Bounds from concavity in the spinless t–V model on a chain with four-rings and three sites per cell at n = 1/2

Spinless fermions move on an infinite one-dimensional lattice with sites A, B and C in each cell. Each cell's bonds, with the far end's cell offset in brackets, are of three types:
  α: A–B
  β: A–C, B–C(1)
  γ: A–A(1), B–B(1)
Coordination numbers are 4 for A and B, and 2 for C.

  H = Σ_bonds [−t T_ij + V q_i q_j],

with T_ij = c†_i c_j + h.c. and q_i = n_i − ½. Here t = 1 and V = 6. There are n = 1/2 fermions per site, or 3/2 per cell, and e is the ground-state energy per site. What do energy bounds at other values of V prove about w = ⟨∂H/∂V⟩ per site, in any ground state at V = 6?

Bounds on e and w are rounded outwards (lower ones down, upper ones up). Gaps come from the printed numbers.

Here w = (1/3)⟨q_i q_j on α bonds⟩ + (2/3)⟨q_i q_j on β bonds⟩ + (2/3)⟨q_i q_j on γ bonds⟩, averaged over equivalent terms. The ground state at V = 6 is a trial state at any other V, so e(V) ≤ e(6) + (V − 6)w. A lower bound at a larger V therefore limits w from below, and one at a smaller V from above.

Lower bounds come from Anderson's argument. In a symmetry-averaged state equivalent terms have equal means, so one cell of H has the same mean as any cluster operator h with the same total coefficient for each type of term. That mean is at least the lowest level of h over all particle numbers. The equivalent sites are A ~ B. The coefficients are optimized on the sites A0 B0 A1 B1 C1 A2, and then on A0 B0 A1 B1 C1 A2 B2 C2 A3 B3 C3 A4 C4, in 4 s a point. Sites are named by position, so B1 is site B of cell 1. Upper bounds are from matrix-product states of bond dimension up to 56. The gap between the two is given relative to the energy that the upper bound gains over uncorrelated sites, filled at random. These have energy 0.

At V = 6, with sites numbered from 1 as listed, the coefficients on six sites round to
  h = −0.35 T_12 − 0.65 T_34 − 0.62 T_25 − 1.38 T_35 − 0.69 T_13 − 0.29 T_24 − 1.02 T_36 − 1.28 q_1 q_2 + 7.28 q_3 q_4 + 1.3 q_2 q_5 + 10.7 q_3 q_5 + 11.01 q_1 q_3 − 0.22 q_2 q_4 + 1.21 q_3 q_6.
With 0, 1, 2, … fermions the lowest levels are about 7.50, −7.953, −7.954, −7.31, −7.954, −7.953, 7.50. The proved minimum gives e ≥ −7.9539/3 = −2.6513.

At V = 12, the coefficients on six sites round to
  h = −0.36 T_12 − 0.64 T_34 − 0.62 T_25 − 1.38 T_35 − 0.64 T_13 − 0.27 T_24 − 1.09 T_36 − 2.41 q_1 q_2 + 14.41 q_3 q_4 + 2.71 q_2 q_5 + 21.29 q_3 q_5 + 23.76 q_1 q_3 − 0.4 q_2 q_4 + 0.64 q_3 q_6.
The levels are about 15.00, −15.233, −15.233, −14.88, −15.233, −15.233, 15.00. The proved minimum gives e ≥ −15.2331/3 = −5.0777.

The table's other lower bounds, including all those on 13 sites, come from separate certificates that are not shown. Unless stated otherwise, what follows uses the better lower bound in each row.
V | lower bound, 6 sites | lower bound, 13 sites | upper bound | gap
0 | −0.7734 | −0.7416 | – | –
1.5 | −1.0603 | −0.9837 | – | –
3 | −1.5264 | −1.4558 | −1.4535 | 0.16%
4.5 | −2.0717 | −2.0176 | – | –
6 | −2.6513 | −2.6087 | −2.6083 | 0.015%
9 | −3.8529 | −3.8234 | – | –
12 | −5.0777 | −5.0553 | −5.0551 | 0.0040%
18 | −7.5521 | −7.5370 | – | –
24 | −10.0392 | −10.0278 | – | –

The chords from V = 6 are:
  to 0: w ≤ (−2.6083 + 0.7416)/6 ≤ −0.311
  to 1.5: w ≤ (−2.6083 + 0.9837)/4.5 ≤ −0.361
  to 3: w ≤ (−2.6083 + 1.4558)/3 ≤ −0.384
  to 4.5: w ≤ (−2.6083 + 2.0176)/1.5 ≤ −0.393
  to 9: w ≥ (−3.8234 + 2.6083)/3 ≥ −0.406
  to 12: w ≥ (−5.0553 + 2.6083)/6 ≥ −0.408
  to 18: w ≥ (−7.5370 + 2.6083)/12 ≥ −0.411
  to 24: w ≥ (−10.0278 + 2.6083)/18 ≥ −0.413
So −0.406 ≤ w ≤ −0.393, from V = 9 and 4.5. The trial state has −0.399 (uncertified). With six sites the range is −0.412 to −0.360.

At V = 3 the best chords go to 4.5 and 1.5: w ≥ (−2.0176 + 1.4535)/1.5 ≥ −0.377 and w ≤ (−1.4535 + 0.9837)/1.5 ≤ −0.313, against −0.359 in the trial state.
At V = 12 the best chords go to 18 and 9: w ≥ (−7.5370 + 5.0551)/6 ≥ −0.414 and w ≤ (−5.0551 + 3.8234)/3 ≤ −0.410, against −0.412 in the trial state.
Thus w falls by at least 0.033 from V = 3 to 12. Concavity also fills in the table: e(7.5) is at least the average of −2.6087 and −3.8234, so at least −3.2161, and at most −2.6083 + 1.5 × (−0.393) ≤ −3.1978.